Cluster expansion of a lattice gas on the simple cubic lattice: how to share the energy among clusters

The infinite simple cubic lattice consists of the integer points (x, y, z), with metric R² = x² + y² + z². Each site has an occupation n = 0 or 1, and H = Σ V nᵢnⱼ + Σ W nᵢnⱼnₖ − Σ μ nᵢ, counting each pair once, with couplings labelled by symmetry class. W acts on every image of the right triangle (0,0,0), (1,0,0), (0,1,0) (12 per site).

class | R² | example | pairs per site
1 | 1 | (0,0,0) to (1,0,0) | 3
2 | 2 | (0,0,0) to (1,1,0) | 6

Bound the ground-state energy per site, E₀, for (V₁, V₂, W, μ) = (5, −1, 1, 21), (6, 4, −1, 5) and (6, 2, 1, 30).

With spatial averages θ = ⟨n⟩, P = ⟨nᵢnⱼ⟩ and T = ⟨nᵢnⱼnₖ⟩, the energy per site is E = 3V₁P₁ + 6V₂P₂ + 12WT − μθ. If a cluster's energy ε averages to E over its symmetry images, then E₀ ≥ min ε. Equal shares divide each coefficient by the number of such terms in the cluster. Optimized shares, from a linear program, move weight between terms that are congruent under the lattice's symmetries. Consistent marginals also allow differences of congruent products that are not in H, which average to zero too. Every bound is checked exactly on all states. The clusters need not be nested, and a site's letter also stands for its value.

sites | cluster | terms in θ, P₁, P₂, T | states up to symmetry
8 | a (0,0,0), b (1,0,0), c (0,1,0), d (1,1,0), e (0,0,1), f (1,0,1), g (0,1,1), k (1,1,1) | 8, 12, 12, 24 | 22
10 | a (0,0,−1), b (1,0,−1), c (0,−1,0), d (1,−1,0), e (0,0,0), f (1,0,0), g (0,1,0), k (1,1,0), l (0,0,1), m (1,0,1) | 10, 13, 16, 24 | 123
12 | a (0,0,0), b (1,0,0), c (2,0,0), d (0,1,0), e (1,1,0), f (2,1,0), g (0,0,1), k (1,0,1), l (2,0,1), m (0,1,1), o (1,1,1), p (2,1,1) | 12, 20, 22, 44 | 378
13 | a (−1,0,−1), b (0,0,−1), c (0,1,−1), d (−1,−1,0), e (0,−1,0), f (−1,0,0), g (0,0,0), k (1,0,0), l (0,1,0), m (1,1,0), o (0,−1,1), p (0,0,1), r (1,0,1) | 13, 18, 24, 36 | 828

The 8-site cluster can be checked by hand. The table below lists its states up to symmetry, with their sums of the terms in θ, P₁, P₂, T, and their energies.
For (5, −1, 1, 21), equal shares for (θ, P₁, P₂, T) are (−21/8, 5/4, −1/2, 1/2), which gives ε₁ ≥ −27/2.
For (6, 4, −1, 5), equal shares are (−5/8, 3/2, 2, −1/2), which gives ε₂ ≥ −5/4.
For (6, 2, 1, 30), equal shares are (−15/4, 3/2, 1, 1/2), which gives ε₃ ≥ −10.

abcdefgk | sums of its terms | 8ε₁ | 8ε₂ | 4ε₃
00000000 | 0, 0, 0, 0 | 0 | 0 | 0
00000001 | 1, 0, 0, 0 | −21 | −5 | −15
00000011 | 2, 1, 0, 0 | −32 | 2 | −24
00000110 | 2, 0, 1, 0 | −46 | 6 | −26
00000111 | 3, 2, 1, 1 | −43 | 21 | −27
00001111 | 4, 4, 2, 4 | −36 | 44 | −20
00010110 | 3, 0, 3, 0 | −75 | 33 | −33
00010111 | 4, 3, 3, 3 | −54 | 52 | −24
00011000 | 2, 0, 0, 0 | −42 | −10 | −30
00011001 | 3, 1, 1, 0 | −57 | 13 | −35
00011011 | 4, 3, 2, 2 | −54 | 40 | −30
00011110 | 4, 2, 3, 1 | −72 | 48 | −34
00011111 | 5, 5, 4, 6 | −47 | 75 | −17
00111100 | 4, 2, 2, 0 | −72 | 36 | −40
00111101 | 5, 4, 4, 3 | −69 | 75 | −29
00111111 | 6, 7, 6, 10 | −40 | 110 | −4
01101001 | 4, 0, 6, 0 | −108 | 76 | −36
01101011 | 5, 3, 6, 3 | −87 | 95 | −27
01101111 | 6, 6, 7, 8 | −62 | 122 | −10
01111110 | 6, 6, 6, 6 | −66 | 114 | −18
01111111 | 7, 9, 9, 15 | −33 | 157 | 15
11111111 | 8, 12, 12, 24 | 0 | 200 | 48

For (5, −1, 1, 21), take particles only where x + y + z ≡ 0 mod 2 (2-site cell, rock-salt order). Its moments (θ, P₁, P₂, T) are (1/2, 0, 1/2, 0), so E₀ ≤ −27/2. The table gives a lowest state of each cluster under equal shares, and its lower bounds. Gaps, in brackets, are relative to the ordering energy (a uniformly random configuration’s energy minus this one’s), −27/4 + 27/2 = 27/4. Consistent marginals gain nothing over optimized shares on these clusters. An entry “same” repeats the bound to its left.

sites | lowest state | equal | optimized
8 | 01101001 | −27/2 | same
10 | 1111001111 | −987/65 (25%) | −27/2
12 | 010101101010 | −27/2 | same
13 | 1011001001101 | −186/13 (12%) | −27/2

So E₀ = −27/2. On 10 sites equal shares pick 1111001111, which, averaged over the cluster's symmetries, gives ⟨ae⟩ = 0 but ⟨ab⟩ = 1, although these are congruent.

For (6, 4, −1, 5), take particles only at (0,0,0), with periods (1,1,1), (1,−1,1), (−1,1,1) (4-site cell, space group Im-3m). Its moments are (1/4, 0, 0, 0), so E₀ ≤ −5/4. Gaps, in brackets, are relative to the ordering energy, 13/2 + 5/4 = 31/4. Consistent marginals gain nothing over optimized shares on these clusters.

sites | lowest state | equal | optimized
8 | 00011000 | −5/4 | same
10 | 0110001001 | −2 (9.7%) | −5/4
12 | 000010101000 | −5/4 | same
13 | 0010010100100 | −20/13 (3.7%) | −5/4

So E₀ = −5/4. On 10 sites equal shares pick 0110001001, which gives ⟨e⟩ = 0 but ⟨a⟩ = 1/2.

For (6, 2, 1, 30), take particles only where y + z ≡ 0 mod 2 (2-site cell, space group P4/mmm). Its moments are (1/2, 1/6, 1/6, 0), so E₀ ≤ −10. Gaps, in brackets, are relative to the ordering energy, −6 + 10 = 4. Consistent marginals gain nothing over optimized shares on these clusters.

sites | lowest state | equal | optimized
8 | 00111100 | −10 | same
10 | 1111001111 | −162/13 (62%) | −10
12 | 010010101101 | −1113/110 (3.0%) | −10
13 | 0111010001101 | −303/26 (41%) | −10

So E₀ = −10.

The linear programs for the two largest clusters took 0.2 s on 12 sites and 0.4 s on 13 sites.